Weighted cluster bounds for the attractive Hubbard model on the square lattice at n = 1

Spin-½ electrons move on an infinite two-dimensional lattice. The bond vectors, in the lattice basis, are (1,0), (0,1). Each site has four bonds.

  H = −Σ_bonds t T_ij + Σ_sites (U/2) q_i²,

with T_ij = Σ_σ (c†_iσ c_jσ + h.c.) and q_i = n_i − 1. Here t = 1 and U = −6. There is n = 1 electron per site, and e is the ground-state energy per site. How well do clusters of 2 to 8 sites, and stars, bound e from below?

Bounds are rounded outwards (lower ones down, upper ones up), and levels are rounded down unless marked “about”; a tiny safety margin can shift even round values. Unless stated otherwise, gaps and percentages come from the printed numbers.

Single bonds. Sharing each site's terms equally among its bonds writes H as a sum of two-site operators h.
  2 per cell: h = −T_12 − 0.75(q_1² + q_2²). Its covalent and even ionic singlets form [[0, −2], [−2, −1.5]]. With N = 0 to 4 electrons the lowest levels are −1.5, −1.75, −0.75 − 0.25√73 ≥ −2.8861, −1.75 and −1.5.
The minima add, so e ≥ 2 × (−2.8861) = −5.7722.

Stars. Give each site its own terms and half of each of its bonds. Its neighbours then enter through a single orbital 2, with hopping ½√(Σt²).
  Σt² = 4 × 1², so h = −T_12 − 3 q_1², with lowest levels −3, −1.5 − 0.5√13 ≥ −3.3028, −4, −1.5 − 0.5√13 ≥ −3.3028 and −3 for N = 0 to 4.
So e ≥ −4.0000.

Upper bounds come from trial states. Uncorrelated sites, filled at random so as to minimize just the on-site terms, have energy −3. A BCS state (on-site pair amplitudes up to 0.41) gives e ≤ −3.5926. Separate strips holding 7/8 of the bonds, in matrix-product states of bond dimension 120, give e ≤ −3.5829. A gap is the distance from a lower bound to −3.5926, relative to the energy −3 + 3.5926 = 0.5926 gained over the uncorrelated sites.

Anderson's clusters. Averaging a ground state over the lattice's symmetries keeps its energy and gives equivalent terms equal means. So if a cluster operator h has the same total coefficient, for each type of term, as one cell of H, then e = ⟨h⟩, which is at least the lowest level λ of h over all sectors of particle number and Sᶻ. Particle–hole symmetry makes a chemical potential unnecessary. A cluster's means refer to the lowest state of h, or to a mixture if there are several. The table gives the lower bound on e when each total is shared equally, and when the shares are optimized. Sites are named by position, so 10 is the site at (1,0).
row | sites | shape | bonds | largest sector | equal weights | optimized | gap | seconds
(a) | 00 01 10 | path | 2 | 9 | −4.8201 | −4.6943 | 186% | <0.1
(b) | 00 01 10 11 | 4-ring | 4 | 36 | −4.2123 | −4.2123 | 105% | <0.1
(c) | 00 01 02 11 | star | 3 | 36 | −4.4868 | −4.2527 | 111% | <0.1
(d) | 00 01 02 10 11 | 4-ring, one dangling site | 5 | 100 | −4.2435 | −4.0964 | 85% | 0.1
(e) | 01 10 11 12 21 | star | 4 | 100 | −4.3086 | −4.0001 | 69% | 0.1
(f) | 00 01 02 10 11 12 | two 4-rings | 7 | 400 | −4.1222 | −4.0349 | 75% | 0.2
(g) | 01 02 10 11 12 21 | 4-ring, two dangling sites | 6 | 400 | −4.1897 | −3.9799 | 65% | 0.3
(h) | 00 01 02 10 11 12 21 | two 4-rings, one dangling site | 8 | 1225 | −4.1182 | −3.9432 | 59% | 0.8
(i) | 00 01 02 10 11 12 20 21 | three 4-rings | 10 | 4900 | −4.0370 | −3.8957 | 51% | 8
(j) | 01 02 10 11 12 13 21 22 | two 4-rings, two dangling sites | 9 | 4900 | −4.1558 | −3.9036 | 52% | 3
With equal weights (d), (e) and (j) each lose to some smaller cluster. Optimized, (e) with 5 sites beats every equal-weight row. At equal size, optimized (e) beats (d) and (g) beats (f) despite having fewer bonds.

Number the sites as listed, from 1. Row (a) has bonds 12 13. Its optimized weights round to
  h = −2(T_12 + T_13)/2 − 2.69 q_1² − 0.31(q_2² + q_3²)/2.
With 0, 1, 2, … electrons the lowest levels are about −3.00, −3.48, −4.694, −4.61, −4.694, −3.48, −3.00. The proved minimum gives e ≥ −4.6943.

Row (e) has bonds 13 23 34 35. Its optimized weights round to
  h = −2(T_13 + T_23 + T_34 + T_35)/4 − 3 q_3².
The levels are about −3.00, −3.30, −4.000, −4.000, −4.000, −4.000, −4.000, −4.000, −4.000, −3.30, −3.00. The proved minimum gives e ≥ −4.0001.

Row (g) has bonds 12 14 25 34 45 46. Its optimized weights round to
  h = −0.25(T_12 + T_25)/2 − 1.01(T_14 + T_45)/2 − 0.74(T_34 + T_46)/2 − 0.44(q_1² + q_5²)/2 − 0.21 q_2² − 0.08(q_3² + q_6²)/2 − 2.27 q_4².
The levels are about −3.00, −3.21, −3.89, −3.87, −3.980, −3.954, −3.980, −3.954, −3.980, −3.87, −3.89, −3.21, −3.00. The proved minimum gives e ≥ −3.9799.

Row (j) has bonds 12 14 25 34 45 47 56 58 78. In its certificate, h is the sum over rows of the coefficient times the average of the operators.
operators | equal share | mean at equal shares (uncertified) | optimized coefficient, rounded
T_ij, total −2:
  T_12, T_78 | 2/9 | 1.28 | −0.18
  T_14, T_25, T_47, T_58 | 4/9 | 0.68 | −0.99
  T_34, T_56 | 2/9 | 1.28 | −0.32
  T_45 | 1/9 | 0.43 | −0.51
q_i², total −3:
  q_1², q_2², q_7², q_8² | 1/2 | 0.77 | −0.69
  q_3², q_6² | 1/4 | 0.83 | −0.01
  q_4², q_5² | 1/4 | 0.72 | −2.3
The levels are about −3.00, −3.13, −3.67, −3.70, −3.81, −3.80, −3.883, −3.884, −3.904, −3.884, −3.883, −3.80, −3.81, −3.70, −3.67, −3.13, −3.00. The proved minimum gives e ≥ −3.9037. A separate certificate, not shown, has less rounded coefficients, and its own minimum over all particle numbers gives −3.9036. Equal weights let ⟨T_34⟩ exceed ⟨T_45⟩ by 0.85, and the optimum brings both to about 0.80.

Reweighting (j) gains 0.2522, or 45% of its gap at equal weights. By the unrounded bounds of separate runs, reweighting only T_ij gives 32% of that gain and only q_i² gives 16%.

The gap 0.3110 of (j) splits among the terms of H by the difference of their uncertified means:
term | coefficient per site | mean in the bound | in the best trial state | part of the gap
T_ij | −2 | 0.7986 | 0.5330 | 0.531
q_i² | −3 | 0.7688 | 0.8422 | −0.220

Result: −3.8957 ≤ e ≤ −3.5926, a gap of 51%. The lower bound comes from row (i), by a separate certificate that is not shown.